The magnetization curve of a spin-(½, 3/2, ½, ½) Heisenberg strip with four sites, one triangle and one pentagon per cell

Each cell n ∈ ℤ has spins aₙ, bₙ, cₙ and dₙ of lengths ½, 3/2, ½ and ½ (ħ = 1), and

H = H₀ − h Sᶻ_total, with H₀ = Σₙ [aₙ·bₙ + 1.5 (aₙ·cₙ + cₙ·aₙ₊₁ + bₙ·dₙ + dₙ·bₙ₊₁) + aₙ·aₙ₊₁].

Bound M, the ground state's Sᶻ per cell, for h ≥ 0.

Bounds on energies, M and h are rounded outwards (lower ones down, upper ones up). Widths come from the printed bounds.

Let e(h) be the ground-state energy per cell. At h = 2, the translates of

K = 0.5 a₁·b₁ + 0.5 a₂·b₂ + 1.5 a₁·c₁ + 1.5 c₁·a₂ + a₁·a₂ + 1.5 b₁·d₁ + 1.5 d₁·b₂ − aᶻ₁ − aᶻ₂ − bᶻ₁ − bᶻ₂ − 2 cᶻ₁ − 2 dᶻ₁

add up to H. The lowest sectors of K begin at −6.173 for total Sᶻ = 1 (46 states), −7.0832 for 2 (32), −6.980 for 3 (17) and −5.487 for 4 (6). So e(2) ≥ −7.084.

Below, L ≤ e comes in the same way from clusters of up to ten spins, with optimized weights. These are separate certificates, which are not printed, and L(2) = −6.819 improves on the bound from K. A matrix-product state with ⟨H₀⟩ ≤ ε and magnetization m (both rounded safely) gives e ≤ U = ε − hm, rounded up. Reversing all spins shows that M ≥ 0 for h > 0. A ground state at h is a trial state at h′, so (h′ − h)M ≤ U(h) − L(h′), and the best h′ on each side gives the last column. A cluster certificate proves M = 3 for h > 6.214.

h | ε | m | U | L | proved M
0 | −4.7848 | 1 | −4.7848 | −4.866 | within ±1.02
0.5 | −4.7848 | 1 | −5.2848 | −5.329 | 0.83 to 1.03
1 | −4.7848 | 1 | −5.7848 | −5.818 | 0.91 to 1.04
1.5 | −4.7848 | 1 | −6.2848 | −6.314 | 0.95 to 1.07
2 | −4.7848 | 1 | −6.7848 | −6.819 | 0.97 to 1.36
2.5 | −4.025 | 1.3299 | −7.3497 | −7.464 | 1.06 to 1.56
3 | −3.5621 | 1.5 | −8.0621 | −8.167 | 1.24 to 1.63
3.5 | −3.5621 | 1.5 | −8.8121 | −8.907 | 1.34 to 1.76
4 | −3.0955 | 1.622 | −9.5835 | −9.689 | 1.41 to 1.98
4.5 | −1.7621 | 1.9317 | −10.4547 | −10.573 | 1.54 to 2.31
5 | 0.112 | 2.3279 | −11.5275 | −11.605 | 1.90 to 2.51
5.5 | 1.0317 | 2.503 | −12.7348 | −12.78 | 2.25 to 2.70
6 | 2.3307 | 2.7282 | −14.0385 | −14.08 | 2.51 to 2.93
6.5 | 4 | 3 | −15.5 | −15.5 | 3

The trial energy −4.7848 − h exceeds L(0) by at most 0.0812 and L(2) by at most 0.0342, so 1 − 0.0812/h ≤ M ≤ 1 + 0.0342/(2 − h) in between. For 0.5 ≤ h ≤ 1.5, this keeps M within 0.83 to 1.07, where 1 is 1/3 of saturation. The trial state at h = 0 has, averaged over n, ⟨aᶻₙ⟩ = −0.310, ⟨bᶻₙ⟩ = 1.263, ⟨cᶻₙ⟩ = 0.394, ⟨dᶻₙ⟩ = −0.347, ⟨aₙ·bₙ⟩ = −0.935, ⟨aₙ·cₙ⟩ = −0.367, ⟨cₙ·aₙ₊₁⟩ = −0.367, ⟨aₙ·aₙ₊₁⟩ = 0.144, ⟨bₙ·dₙ⟩ = −0.964 and ⟨dₙ·bₙ₊₁⟩ = −0.964.

The trial states stay at m ≈ 3/2 (1/2 of saturation) from h = 3 to 3.5, but with U − L up to 0.1049 there, M is held only loosely. The trial state at h = 3 has, averaged over n, ⟨aᶻₙ⟩ = 0.040, ⟨bᶻₙ⟩ = 1.329, ⟨cᶻₙ⟩ = 0.467, ⟨dᶻₙ⟩ = −0.335, ⟨aₙ·bₙ⟩ = −0.139, ⟨aₙ·cₙ⟩ = −0.063, ⟨cₙ·aₙ₊₁⟩ = −0.063, ⟨aₙ·aₙ₊₁⟩ = −0.343, ⟨bₙ·dₙ⟩ = −0.964 and ⟨dₙ·bₙ₊₁⟩ = −0.964.

At h = 1, the rows 0 and 2 give (−4.866 + 5.7848)/1 ≤ M ≤ (−5.7848 + 6.819)/1. That interval depends on the cluster (a run of sites in the order a₁, b₁, c₁, d₁, a₂, …) as follows.

best of up to three clusters of each length, by the sum of both L | L(0) | L(2) | M(1) | width, as a part of saturation | time
a₁…b₂ | −5.064 | −7.084 | 0.72 to 1.30 | 19% | 0.09 s
a₁…c₂ | −4.887 | −7.069 | 0.89 to 1.29 | 13% | 0.3 s
a₁…d₂ | −4.885 | −6.898 | 0.89 to 1.12 | 7.7% | 0.5 s
d₁…d₃ | −4.884 | −6.846 | 0.90 to 1.07 | 5.7% | 1 s
first table (up to 10 spins) | −4.866 | −6.819 | 0.91 to 1.04 | 4.3% | 2 s

The rounded table can't prove an exactly flat plateau, but it limits how wide one can be. A state of magnetization M has ⟨H₀⟩ ≥ L + hM for every row of the first table. To be a ground state it must lie at or below every trial energy, which is possible only between the fields listed here for chosen values of M.

M | ⟨H₀⟩ ≥ | lowest h | highest h
0 | −4.866 | 0 | (−4.7848 + 4.866)/1 ≤ 0.09
1 | −4.814 | 0 | (−4.025 + 4.814)/(1.3299 − 1) ≤ 2.40
3/2 | −3.657 | (−3.657 + 4.7848)/(1.5 − 1) ≥ 2.25 | (−1.7621 + 3.657)/(1.9317 − 1.5) ≤ 4.39
2 | −1.573 | (−1.573 + 3.0955)/(2 − 1.622) ≥ 4.02 | (0.112 + 1.573)/(2.3279 − 2) ≤ 5.14